An electron and a repulsive charge in a hard sphere with a cubic field and a magnetic field

In atomic units and without spin, H = ½(p + A)² + 1/r + 0.05(x⁴ + y⁴ + z⁴ − 3x²y² − 3y²z² − 3z²x²), with A = 0.45(−y, x, 0), in the continuum ball r < 3, with ψ = 0 at its wall. Enclose E, the lowest level with L_z ≡ 2 mod 4 and odd parity in z. Levels are counted within that sector.

Bounds are rounded outwards (lower ones and floors down, upper ones up). Gaps come from the printed numbers.

Split off U = 0.05(x⁴ + y⁴ + z⁴ − 3x²y² − 3y²z² − 3z²x²) + 0.10125(x² + y²), which is at least −2.7 in the ball. The rest, including 0.45L_z, separates, and local energies bound its first levels:
level | orbital (m) | at least | with U = −2.7
1 | 4f (−2) | 2.314 | −0.386
2 | 4f (2) | 4.114 | 1.414
3 | 6h (−2) | 4.424 | 1.724
4 | 8k (−6) | 5.287 | 2.587
5 | 5f (−2) | 5.744 | 3.044
6 | 6h (2) | 6.224 | 3.524
7 | 8k (−2) | 7.087 | 4.387
8 | 5f (2) | 7.544 | 4.844

Try f = r³(3 − r)Y(3, −2), where Y(ℓ, m) are normalized spherical harmonics with Condon–Shortley signs.
  (x⁴ + y⁴ + z⁴ − 3x²y² − 3y²z² − 3z²x²)Y(3, −2) = r⁴[(5/33)Y(3, 2) − (7/33)Y(3, −2) − (10√11/429)Y(5, 2) − (10√11/429)Y(5, −2) + (0.014274)Y(7, 2) + (0.19984)Y(7, −2) + (5√858/858)Y(7, −6)], and ⟨r⁴⟩ = 2673/91.
  (x² + y²)Y(3, −2) = r²[(2/3)Y(3, −2) − (2√11/33)Y(5, −2)], and ⟨r²⟩ = 135/26.
With ⟨½p²⟩ = 55/18 and ⟨1/r⟩ = 11/24, ⟨H⟩ ≈ 55/18 + 11/24 − 0.9 − 81/260 + 0.35048, so E ≤ 2.653, and the variance is 4.571. Temple's bound E ≥ ⟨H⟩ − variance/(ρ − ⟨H⟩) needs a floor ρ under level 2 but above ⟨H⟩, and 1.414 is too low.

To raise it, replace U by sU − 2.7(1 − s), so that every level rises with s. A floor ρ for one level then stays valid at larger s. There, each negative root of (H − ρ)v = μ(H − ρ)²v in a basis gives a floor ρ + 1/μ for one of the levels below (Lehmann). With 200 polynomials, and each s chosen beforehand from their Ritz values:
s | floor used | new floors, from level 1 | seconds, given the matrices
0.1 | 4.844 for level 8 | −0.110, 1.690, 2.018, 2.889, 3.319, 3.819, 4.694 | 0.01
0.35 | 4.694 for level 7 | 0.574, 2.376, 2.750, 3.632, 4.010, 4.555 | 0.01
0.5 | 4.555 for level 6 | 0.981, 2.785, 3.184, 4.070, 4.428 | 0.01
0.6 | 4.428 for level 5 | 1.251, 3.057, 3.472, 4.358 | 0.01
0.9 | 4.358 for level 4 | 2.054, 3.869, 4.329 | 0.01
1 | 4.329 for level 3 | 2.320, 4.138 | 0.01
With ρ = 4.138 as the floor for level 2, the single function f gives E ≥ 2.6528 − 4.571/1.485 ≥ −0.5. Three orthogonal functions, each normalized, do better:
function | row of H | row of H² | coefficient
r³(3 − r)Y(3, 2) | 4.4528, 0.2225, 0.1158 | 24.399, 1.995, 2.172 | −1
r³(3 − r)Y(3, −2) | 0.2225, 2.6528, 1.1275 | 1.995, 11.609, 23.058 | 20
r³(3 − r)(r − 9/4)Y(3, −2) | 0.1158, 1.1275, 7.1304 | 2.172, 23.058, 99.596 | −5
That mixture has ⟨H⟩ ≈ 1010.5908/426 ≈ 2.3723, ⟨H²⟩ ≈ 2488.219/426 ≈ 5.841 and variance 0.213, so 2.25 ≤ E ≤ 2.38.

Lehmann's lower bound is Temple's for the best mixture. Here it and Ritz's upper bound use polynomials in r, x, y and z that vanish at the wall, and Δ ≈ 1.82 is the distance to level 2.
degree | functions | Lehmann from 4.138 | Ritz | gap/Δ | seconds, given the matrices
4 | 2 | −0.3 | 2.7 | 1.6 | 0.003
5 | 4 | 2.25 | 2.37 | 0.066 | 0.003
6 | 8 | 2.265 | 2.352 | 0.048 | 0.003
7 | 12 | 2.284 | 2.347 | 0.035 | 0.003
8 | 20 | 2.292 | 2.330 | 0.021 | 0.003
10 | 40 | 2.3187 | 2.3206 | 0.0010 | 0.004
12 | 70 | 2.31978 | 2.32026 | 2.6e-4 | 0.006
14 | 112 | 2.320195 | 2.320211 | 8.8e-6 | 0.009
17 | 200 | 2.32020919 | 2.32020947 | 1.5e-7 | 0.02
The first floor, 1.414, is below E itself.

The best function has ⟨x⁴ + y⁴ + z⁴ − 3x²y² − 3y²z² − 3z²x²⟩ ≈ −6.86 (f has −6.23) and ⟨x² + y²⟩ ≈ 2.91 (f has 3.46), and its largest weights are 0.9805 on Y(3, −2), 0.0079 on Y(3, 2), 0.0050 on Y(5, −2), 0.0040 on Y(7, −6) and 0.0024 on Y(7, −2) (uncertified).

Scaling the applied fields:
factor | steps in s | level 2's floor before | after | lower | upper
0.1 | 1 | 3.034 | 3.285 | 3.10206 | 3.10207
0.3 | 1 | 2.674 | 3.441 | 2.89251 | 2.89252
0.7 | 2 | 1.954 | 3.814 | 2.53546 | 2.53547
1 | 6 | 1.414 | 4.138 | 2.32020 | 2.32021
1.3 | 7 | 0.644 | 4.017 | 2.14738 | 2.14739